Completing the square for a quartic potential on the line

(a) A particle on the line has H = −d²/dx² + V with V = 9x⁴ + |x|³/2 − |x|/2 (ħ²/2m = 1). E₀ is its lowest energy. Bound E₀ from below by factorizing H, and from above by a trial state.
(b) As in (a), with V = 9x⁴ + |x|³/2 − 4|x|.
(c) As in (a), with V = 9x⁴ + |x|³/2 − 9|x|.

Bounds are rounded outwards (lower ones down, upper ones up). Gaps, and the percentages by which bounds miss, come from the rounded numbers as printed.

(a) The ground state has no node, so work among even states. By symmetry all formulas are written for x > 0.

For real W(x), integrating ‖ψ′ + Wψ‖² by parts gives H = A†A + U, with A = d/dx + W and U = V + W′ − W² (W(0) = 0 leaves no boundary term). As A†A ≥ 0, E₀ ≥ inf U, and a number lies under U if the difference can be written with no negative term.

With W = ax, U = 9x⁴ + x³/2 − a²x² − x/2 + a, and inf U is largest near a = 2.06. For W = 2x,
  W′ = 2 and W² = 4x²
  U = 9x⁴ + x³/2 − 4x² − x/2 + 2
  U − 4/3 = 9x⁴ + x³/2 − 4x² − x/2 + 2/3 = 9(x² + x/36 − 1/4)² + (27/80)(x − 5/9)² + 7x²/45 ≥ 0
so E₀ ≥ 4/3 > 1.33.

With W = bx² + ax, U = (9 − b²)x⁴ + (1/2 − 2ab)x³ − a²x² + (2b − 1/2)x + a, and inf U is largest near a = 1.87 and b = 1.23. For W = 9x²/8 + 15x/8,
  W′ = 9x/4 + 15/8 and W² = 81x⁴/64 + 135x³/32 + 225x²/64
  U = 495x⁴/64 − 119x³/32 − 225x²/64 + 7x/4 + 15/8
  U − 11/6 = x(x − 7/12)²(495x/64 + 679/128) + (127/3072)(x − 1)² + 509x/18432 + 1/3072 ≥ 0
so E₀ ≥ 11/6 > 1.83.

Upper bound. The mean energy of any trial state is at least E₀. The state ψ = e^(−a²x²/2) has ⟨xⁿ⁺²⟩/⟨xⁿ⟩ = (n + 1)/(2a²) and ⟨x⟩ = 1/(√π·a), and kinetic energy a²/2. So ⟨H⟩ = a²/2 + 27/(4a⁴) + 1/(2√π·a³) − 1/(2√π·a), which has a minimum near a = 1.73, and a = 5/3 gives E₀ ≤ 25/18 + 2187/2500 + 27/(250√π) − 3/(10√π) < 2.16.

So 1.83 ≤ E₀ ≤ 2.16, a gap of 15% of the zero-point energy (2.18). Numerically (uncertified) E₀ ≈ 2.092. On the same scale the lower bounds 1.33 and 1.83 miss it by 35% and 12%, and the upper by 3.1%. In the numerical state, and for the last W, ⟨A†A⟩ makes up 8% of E₀ − 11/6 and ⟨U − 11/6⟩ the other 92%.

(b) With W = ax², U = (9 − a²)x⁴ + x³/2 + (2a − 4)x, and inf U is largest near a = 3.00. For W = 3x²,
  W′ = 6x and W² = 9x⁴
  U = x³/2 + 2x
  U = x³/2 + 2x ≥ 0
so E₀ ≥ 0.

With W = bx² + ax, U = (9 − b²)x⁴ + (1/2 − 2ab)x³ − a²x² + (2b − 4)x + a, and inf U is largest near a = 0.754 and b = 2.34. For W = 19x²/8 + 3x/4,
  W′ = 19x/4 + 3/4 and W² = 361x⁴/64 + 57x³/16 + 9x²/16
  U = 215x⁴/64 − 49x³/16 − 9x²/16 + 3x/4 + 3/4
  U − 3/4 = 215x⁴/64 − 49x³/16 − 9x²/16 + 3x/4 = x(x − 2/3)²(215x/64 + 2/3) + (3/4)x(x − 7/9)² ≥ 0
so E₀ ≥ 3/4 = 0.75.

Upper bound. The state ψ = e^(−a²x²/2) has ⟨xⁿ⁺²⟩/⟨xⁿ⟩ = (n + 1)/(2a²) and ⟨x⟩ = 1/(√π·a), and kinetic energy a²/2. So ⟨H⟩ = a²/2 + 27/(4a⁴) + 1/(2√π·a³) − 4/(√π·a), which has a minimum near a = 1.63, and a = 5/3 gives E₀ ≤ 25/18 + 2187/2500 + 27/(250√π) − 12/(5√π) < 0.971.

So 0.750 ≤ E₀ ≤ 0.971, a gap of 9.9% of the zero-point energy (2.24). Numerically (uncertified) E₀ ≈ 0.8492. On the same scale the lower bounds 0.000 and 0.750 miss it by 38% and 4.4%, and the upper by 5.4%. In the numerical state, and for the last W, ⟨A†A⟩ makes up 2% of E₀ − 3/4 and ⟨U − 3/4⟩ the other 98%.

(c) With W = ax², U = (9 − a²)x⁴ + x³/2 + (2a − 9)x, and inf U is largest near a = 2.66. For W = 5x²/2,
  W′ = 5x and W² = 25x⁴/4
  U = 11x⁴/4 + x³/2 − 4x
  U + 2 = 11x⁴/4 + x³/2 − 4x + 2 = (x − 2/3)²(11x²/4 + 25x/6 + 77/18) + (1/18)(x − 4/3)² ≥ 0
so E₀ ≥ −2.

With W = bx² + ax, U = (9 − b²)x⁴ + (1/2 − 2ab)x³ − a²x² + (2b − 9)x + a, and inf U is largest near a = −0.411 and b = 3.00. For W = 3x² − x/2,
  W′ = 6x − 1/2 and W² = 9x⁴ − 3x³ + x²/4
  U = 7x³/2 − x²/4 − 3x − 1/2
  U + 5/3 = 7x³/2 − x²/4 − 3x + 7/6 = (x − 1/2)²(7x/2 + 29/32) + (75/32)(x − 19/30)² ≥ 0
so E₀ ≥ −5/3 > −1.67.

Upper bound. The state ψ = e^(−a²x²/2) has ⟨xⁿ⁺²⟩/⟨xⁿ⟩ = (n + 1)/(2a²) and ⟨x⟩ = 1/(√π·a), and kinetic energy a²/2. So ⟨H⟩ = a²/2 + 27/(4a⁴) + 1/(2√π·a³) − 9/(√π·a), which has a minimum near a = 1.50, and a = 3/2 gives E₀ ≤ 9/8 + 4/3 + 4/(27√π) − 6/√π < −0.84.

So −1.67 ≤ E₀ ≤ −0.84, a gap of 28% of the zero-point energy (2.97). Numerically (uncertified) E₀ ≈ −1.162. On the same scale the lower bounds −2.00 and −1.67 miss it by 28% and 17%, and the upper by 11%. In the numerical state, and for the last W, ⟨A†A⟩ makes up 3% of E₀ + 5/3 and ⟨U + 5/3⟩ the other 97%.